Order of two Bloch levels at M in a hexagonal lattice with plane group p6

A particle in the infinite continuum has H = −∇² + V, with

V = −2 C₁ − 2.5 C₂
C₁ = cos(3x − 2y) + cos(2x + y) + cos(x − 3y)
C₂ = cos 3x + cos 3y + cos(3x − 3y)

The coordinates are the phases bᵢ·r of the cell's reciprocal basis, so ∇² = ∂x² + ∂x∂y + ∂y², with energies in units of ħ²b₁²/2m. Reciprocal vectors G = (h, j) have integer entries, and |G|² = h² + hj + j².

At Bloch vector k = (1/2, 0), sector A is even under (x, y) → (−x, −y). Sector B is odd under (−x, −y). Bound their lowest levels, E_A and E_B, and Δ = E_B − E_A.

Bounds are rounded outwards (lower ones down, upper ones up). Percentages, and bounds on Δ for this V, come from the printed numbers.

Term by term, V ≥ v = −(2×3 + 2.5×3) = −13.5.

Sector A has symmetrized waves of kinetic energy 0.25, 0.75, 1.75, …, of which 18 are needed.

function | kinetic energy t | mean square
f₁ = cos(x/2) | 0.25 | 1/2
f₂ = cos(3x/2 + y) | 4.75 | 1/2
f₃ = cos(5x/2 − 2y) | 5.25 | 1/2
f₄ = cos(5x/2) | 6.25 | 1/2
f₅ = cos(3x/2 − 3y) | 6.75 | 1/2
f₆ = cos(5x/2 − 3y) | 7.75 | 1/2
f₇ = cos(x/2 − 3y) | 7.75 | 1/2
f₈ = cos(7x/2 − 2y) | 9.25 | 1/2
f₉ = cos(5x/2 + y) | 9.75 | 1/2
f₁₀ = cos(7x/2 − 3y) | 10.75 | 1/2
f₁₁ = cos(x/2 + 3y) | 10.75 | 1/2
f₁₂ = cos(7x/2) | 12.25 | 1/2
f₁₃ = cos(7x/2 − 5y) | 19.75 | 1/2
f₁₄ = cos(5x/2 + 3y) | 22.75 | 1/2
f₁₅ = cos(3x/2 + 4y) | 24.25 | 1/2
f₁₆ = cos(7x/2 − 6y) | 27.25 | 1/2
f₁₇ = cos(3x/2 − 6y) | 29.25 | 1/2
f₁₈ = cos(x/2 − 6y) | 33.25 | 1/2

C₁f₁ = (1/2) f₂ + (1/2) f₃ + (1/2) f₅ + (1/2) f₇ + (1/2) f₈ + (1/2) f₉
C₂f₁ = (1/2) f₄ + (1/2) f₆ + (1/2) f₇ + (1/2) f₁₀ + (1/2) f₁₁ + (1/2) f₁₂
Vf₁ = −f₂ − f₃ − 1.25 f₄ − f₅ − 1.25 f₆ − 2.25 f₇ − f₈ − f₉ − 1.25 f₁₀ − 1.25 f₁₁ − 1.25 f₁₂
C₁f₇ = (1/2) f₁ + (1/2) f₃ + (1/2) f₉ + (1/2) f₁₃ + (1/2) f₁₅ + (1/2) f₁₇
C₂f₇ = (1/2) f₁ + (1/2) f₄ + (1/2) f₁₀ + (1/2) f₁₄ + (1/2) f₁₆ + (1/2) f₁₈
Vf₇ = −2.25 f₁ − f₃ − 1.25 f₄ − f₉ − 1.25 f₁₀ − f₁₃ − 1.25 f₁₄ − f₁₅ − 1.25 f₁₆ − f₁₇ − 1.25 f₁₈

So f₁ has energy θ = 0.25, and squared couplings (after normalization) w₂ = 1² = 1, w₃ = 1² = 1, w₄ = 1.25² = 1.5625, w₅ = 1² = 1, w₆ = 1.25² = 1.5625, w₇ = 2.25² = 5.0625, w₈ = 1² = 1, w₉ = 1² = 1, w₁₀ = 1.25² = 1.5625, w₁₁ = 1.25² = 1.5625 and w₁₂ = 1.25² = 1.5625. Orthogonal to f₁ and f₇, H ≥ t + v ≥ 0.75 − 13.5 = −12.75. So E = −12.76 is a lower bound if the Schur complement of H − E on f₁ and f₇ is nonnegative. Each other function lowers that by at most the product of its couplings over t + v − E, which leaves 1/2 × [[a, b], [b, c]], with
a = 13.01 − 1/4.01 − 1/4.51 − 1.5625/5.51 − 1/6.01 − 1.5625/7.01 − 1/8.51 − 1/9.01 − 3.125/10.01 − 1.5625/11.51 ≥ 11.189
c = 20.51 − 1/4.51 − 1.5625/5.51 − 1/9.01 − 1.5625/10.01 − 1/19.01 − 1.5625/22.01 − 1/23.51 − 1.5625/26.51 − 1/28.51 − 1.5625/32.51 ≥ 19.429
|b| = |−2.25 − 1/4.51 − 1.5625/5.51 − 1/9.01 − 1.5625/10.01| ≤ 3.023
As a > 0 and ac ≥ b², E_A ≥ −12.76. From above, f₁ + u f₇ has energy (0.25 − 4.5 u + 7.75 u²)/(1 + u²), and u = 0.28 gives E_A ≤ −0.37.

Sector B starts at t = 0.25, 0.75, 1.75, …, of which 20 are needed.

function | t | mean square
g₁ = sin(x/2) | 0.25 | 1/2
g₂ = sin(x/2 − y) | 0.75 | 1/2
g₃ = sin(x/2 − 2y) | 3.25 | 1/2
g₄ = sin(3x/2 + y) | 4.75 | 1/2
g₅ = sin(5x/2 − 2y) | 5.25 | 1/2
g₆ = sin(5x/2) | 6.25 | 1/2
g₇ = sin(3x/2 − 3y) | 6.75 | 1/2
g₈ = sin(5x/2 − 3y) | 7.75 | 1/2
g₉ = sin(x/2 − 3y) | 7.75 | 1/2
g₁₀ = sin(7x/2 − 2y) | 9.25 | 1/2
g₁₁ = sin(5x/2 + y) | 9.75 | 1/2
g₁₂ = sin(7x/2 − 3y) | 10.75 | 1/2
g₁₃ = sin(x/2 + 3y) | 10.75 | 1/2
g₁₄ = sin(7x/2) | 12.25 | 1/2
g₁₅ = sin(3x/2 + 3y) | 15.75 | 1/2
g₁₆ = sin(11x/2 − 3y) | 22.75 | 1/2
g₁₇ = sin(5x/2 + 3y) | 22.75 | 1/2
g₁₈ = sin(11x/2 − 2y) | 23.25 | 1/2
g₁₉ = sin(9x/2 + y) | 25.75 | 1/2
g₂₀ = sin(11x/2) | 30.25 | 1/2

C₁g₁ = −(1/2) g₄ − (1/2) g₅ + (1/2) g₇ − (1/2) g₉ + (1/2) g₁₀ + (1/2) g₁₁
C₂g₁ = −(1/2) g₆ − (1/2) g₈ + (1/2) g₉ + (1/2) g₁₂ + (1/2) g₁₃ + (1/2) g₁₄
Vg₁ = g₄ + g₅ + 1.25 g₆ − g₇ + 1.25 g₈ − 0.25 g₉ − g₁₀ − g₁₁ − 1.25 g₁₂ − 1.25 g₁₃ − 1.25 g₁₄
C₁g₆ = (1/2) g₂ − (1/2) g₃ + (1/2) g₁₂ + (1/2) g₁₅ + (1/2) g₁₈ + (1/2) g₁₉
C₂g₆ = −(1/2) g₁ + (1/2) g₈ − (1/2) g₉ + (1/2) g₁₆ + (1/2) g₁₇ + (1/2) g₂₀
Vg₆ = 1.25 g₁ − g₂ + g₃ − 1.25 g₈ + 1.25 g₉ − g₁₂ − g₁₅ − 1.25 g₁₆ − 1.25 g₁₇ − g₁₈ − g₁₉ − 1.25 g₂₀

Here θ = 0.25, and w₄ = 1² = 1, w₅ = 1² = 1, w₆ = 1.25² = 1.5625, w₇ = 1² = 1, w₈ = 1.25² = 1.5625, w₉ = 0.25² = 0.0625, w₁₀ = 1² = 1, w₁₁ = 1² = 1, w₁₂ = 1.25² = 1.5625, w₁₃ = 1.25² = 1.5625 and w₁₄ = 1.25² = 1.5625. Keeping g₁ and g₆, with E = −12.81 below 0.75 − 13.5:
a = 13.06 − 1/4.06 − 1/4.56 − 1/6.06 − 1.625/7.06 − 1/8.56 − 1/9.06 − 3.125/10.06 − 1.5625/11.56 ≥ 11.526
c = 19.06 − 1/0.06 − 1/2.56 − 3.125/7.06 − 1/10.06 − 1/15.06 − 3.125/22.06 − 1/22.56 − 1/25.06 − 1.5625/29.56 ≥ 1.115
|b| = |1.25 + 1.875/7.06 − 1.25/10.06| ≤ 1.392
As a > 0 and ac ≥ b², E_B ≥ −12.81. From above, g₁ + u g₆ has energy (0.25 + 2.5 u + 6.25 u²)/(1 + u²), and u = −0.2 gives E_B ≤ 0.00.

So far −12.44 ≤ Δ ≤ 12.76, which leaves the order open. Now let P project on a sector's n functions of least kinetic energy, listed above or not. Ritz's upper bound ignores the rest. Schur's lower bound keeps the couplings to them, but lowers V to −13.5 among them. Aronszajn's lowers W = V + 13.5 ≥ 0 to WP(PWP)⁻¹PW, and also bounds the second level, which Temple's inequality needs.

sector | n | Ritz (upper) | Schur | Aronszajn | Temple | (upper − best lower)/splitting | time
A | 1 | 0.25 | −12.76 | −12.76 | no bound | 526% | 3 ms
A | 4 | 0.25 | −11.37 | −11.26 | no bound | 465% | 3 ms
A | 9 | −1.23 | −9.37 | −8.51 | no bound | 294% | 4 ms
A | 21 | −3.15 | −5.68 | −5.02 | −59.21 | 76% | 6 ms
A | 48 | −4.09 | −4.26 | −4.24 | −5.55 | 6.1% | 10 ms
A | 106 | −4.1980 | −4.1993 | −4.1993 | −4.2253 | 0.053% | 24 ms
A | 234 | −4.19906544 | −4.19906557 | −4.19906557 | −4.19907178 | 5.3×10⁻⁶% | 80 ms
B | 1 | 0.25 | −12.76 | −12.76 | no bound | 526% | 3 ms
B | 4 | 0.25 | −11.37 | −11.26 | no bound | 465% | 4 ms
B | 9 | −0.30 | −8.83 | −8.41 | no bound | 328% | 4 ms
B | 21 | −1.40 | −3.58 | −3.12 | no bound | 70% | 5 ms
B | 48 | −1.689 | −1.750 | −1.747 | −16.980 | 2.3% | 9 ms
B | 106 | −1.72534 | −1.72557 | −1.72557 | −1.82144 | 0.0093% | 25 ms
B | 234 | −1.72552682 | −1.72552684 | −1.72552684 | −1.72553530 | 8.1×10⁻⁷% | 80 ms

Hence 2.47353860 ≤ Δ ≤ 2.47353875, and A is lower. Among all the levels at this k (uncertified), E_A is band 1 and E_B is band 2.

First-order perturbation theory gives Δ = 0, missing the splitting. Second order gives 0.25 − 1/4.5 − 1/5 − 1.5625/6 − 1/6.5 − 6.625/7.5 − 1/9 − 1/9.5 − 3.125/10.5 − 1.5625/12 ≈ −2.114 for A, which is provably too high, by about 84% of |Δ|. For B it gives 0.25 − 1/4.5 − 1/5 − 1.5625/6 − 1/6.5 − 1.625/7.5 − 1/9 − 1/9.5 − 3.125/10.5 − 1.5625/12 ≈ −1.447, which is provably too high, by about 11% of |Δ|.

With λV in place of V, the two unrounded second-order sums predict Δ ≈ 0.6667 λ².

λ | predicted | certified Δ
−1 | 0.667 | [0.340, 0.341]
0.25 | 0.0417 | [0.0605, 0.0606]
0.5 | 0.167 | [0.481, 0.482]
1 | 0.667 | [2.47, 2.48]
2 | 2.67 | [6.64, 6.65]
4 | 10.7 | [15.1, 15.2]